The C3–O5 spin correlation in oxamide from energy bounds alone

Oxamide, C₂H₄N₂O₂, is the planar all-trans zigzag NH₂–C(O)–C(O)–NH₂, numbered 1 to 4 in that order, with O5 on C2 and O6 on C3. Its chain bonds lie in the yz plane at ±30° to +y, with the even atoms towards +z, and all its angles are 120°. Its bonds, and their symmetric copies, are N1–C2 = 1.35, C2–C3 = 1.52, C2–O5 = 1.23 and N–H = 1.01 Å. Ĥ is the Coulomb Hamiltonian of 8 π electrons (38 more are frozen) in 6 orbitals: π₁² π₂² π₃² π₄² of Hartree–Fock (RHF) in cc-pVDZ, and the 2 virtual π combinations closest to the STO-3G space. Its rounded integrals define a finite-basis problem, not the continuum one. Energies are in mEh, with totals counted from E(RHF) = −336.749 Eh. The Fock levels are π₁ −614 (23% each on C2 and C3), π₂ −546 (18% each on O5 and O6), π₃ −424 (28% each on N1 and N4), π₄ −412 (31% each on N1 and N4), π₅ 181 (27% each on C2 and C3) and π₆ 363 (35% each on C2 and C3). Percentages are uncertified weights of orbitals on atoms and, below, of vectors in excitations i → a of the RHF determinant (only the largest are listed).

ψ is the lowest of 57 ¹Ag states (in C₂h), and A is the C3–O5 spin correlation, the scalar product of the π spins on the two atoms, averaged over its C₂h images. Operators are projected on these states. Atomic orbitals are the valence STO-3G functions, projected on the active orbitals and Löwdin-orthogonalized. Enclose ⟨A⟩ in ψ from the concavity of the lowest energy of Ĥ + λA, using a sharp floor under the second level and these trial states, found anew at each λ in fixed orbitals: Ritz vectors in the Hartree–Fock determinant's Krylov spaces. Bounds are rounded outwards. Widths are taken from the printed bounds; other table entries, intermediate steps and diagnostics use unrounded values.

As exceptions, the worked example's bounds on ⟨A⟩, its δ, each λ* and ratios quoted in the text come from the printed numbers. The Ritz bound U is rounded up, and Temple's L down.

The RHF value is −0.000551. A's spectrum lies between A₋ = −0.75 and A₊ = 0.25. With ψ as a trial state, the lowest ¹Ag level of Ĥ + λA obeys E₀(λ) ≤ E₀(0) + λ⟨A⟩. So ⟨A⟩ is enclosed by a Ritz bound U ≥ E₀(0) and Temple's L = E − σ²/(β − E) ≤ E₀(±λ), where E and σ are a trial state's mean energy and spread. β is the second level (at λ = 0, 84% π₄ → π₅) rounded down, and is proved by an untimed Cholesky factorization after lifting the lowest state. λ is in mEh.

Krylov 4 (4 functions) has U = −44.723. At λ = 100, L = −45.1131 − 16.388²/(313 + 45.1131) ≈ −45.864, so ⟨A⟩ ≥ (−45.864 + 44.723)/100 ≈ −0.012. At λ = −100, L = −45.6397 − 17.145²/(307 + 45.6397) ≈ −46.474, so ⟨A⟩ ≤ (−44.723 + 46.474)/100 ≈ 0.018.
λ | E | σ | β | L | ⟨A⟩
−500 | −58.847 | 23.9 | 283 | −60.520 | ≤ 0.032
−200 | −47.649 | 18.5 | 302 | −48.628 | ≤ 0.020
−100 | −45.640 | 17.1 | 307 | −46.474 | ≤ 0.018
−50 | −45.033 | 16.6 | 309 | −45.809 | ≤ 0.022
−20 | −44.810 | 16.3 | 310 | −45.559 | ≤ 0.042
0 | −44.724 | 16.2 | 311 | −45.459 | –
20 | −44.689 | 16.1 | 311 | −45.416 | ≥ −0.035
50 | −44.739 | 16.1 | 312 | −45.462 | ≥ −0.015
100 | −45.113 | 16.4 | 313 | −45.864 | ≥ −0.012
200 | −47.103 | 18.9 | 312 | −48.096 | ≥ −0.017
500 | −68.445 | 42.0 | 215 | −74.667 | ≥ −0.060

Summed over excited states, the uncertified curvature −E₀″(0) is χ = 2×0.0953²/488 (33% π₃ → π₆) + 2×0.0747²/556 (43% π₃ → π₆) + 2×0.0704²/630 (61% π₂ → π₆) + 2×0.109²/680 (21% π₂ → π₆) + … ≈ 0.000134. If the uncertainty δ = U − L(0) = 0.736 and χ stayed constant, ±λ would give a width of 2δ/λ + χλ, which is least, 0.028, at λ* = √(1.472/0.000134) ≈ 100. Of the actual 0.030, rounding aside, about 47% comes from curvature, 35% from the errors of L and the rest from the error of U.

For each trial space, trying round λ in a range set by λ*, the excitation gap and A's spread, and with the width in units of 0.00384, the distance from RHF's −0.00055 to the uncertified true 0.00329:
trial | dimension | ms each | δ | λ* | best λ tried | lower | upper | width
RHF | 1 | <0.1 | 150 | 1500 | 500, −1000 | −0.48 | A₊ | 190
Krylov 2 | 2 | 0.2 | 12 | 420 | 200, −500 | −0.08 | 0.07 | 39
Krylov 4 | 4 | 0.3 | 0.74 | 100 | ±100 | −0.012 | 0.018 | 7.8
Krylov 6 | 6 | 0.3 | 0.024 | 19 | ±20 | 0.0007 | 0.0059 | 1.4
Krylov 8 | 8 | 0.5 | 0.0027 | 6.3 | ±5 | 0.0024 | 0.0042 | 0.47

From Krylov 4 to Krylov 8, δ shrinks 270-fold and the width 17-fold. The RHF value, −0.00055, is first excluded by Krylov 6, and Krylov 8 proves that correlation in this space raises ⟨A⟩ by 0.0029 to 0.0048. ⟨A⟩ is positive, as Krylov 6 is the first to prove; RHF has it wrong.

Varying C2–O5, with new orbitals but λ kept near its best value above, Krylov 8 gives:
C2–O5 | RHF value | β − U | δ | λ | lower | upper
1.10 Å | −0.0004 | 418 | 0.00091 | ±5 | 0.00201 | 0.00297
1.23 Å | −0.0006 | 356 | 0.0027 | ±5 | 0.0024 | 0.0042
1.40 Å | −0.0009 | 284 | 0.0037 | ±10 | 0.0020 | 0.0041
1.50 Å | −0.0011 | 251 | 0.0061 | ±10 | 0.0005 | 0.0029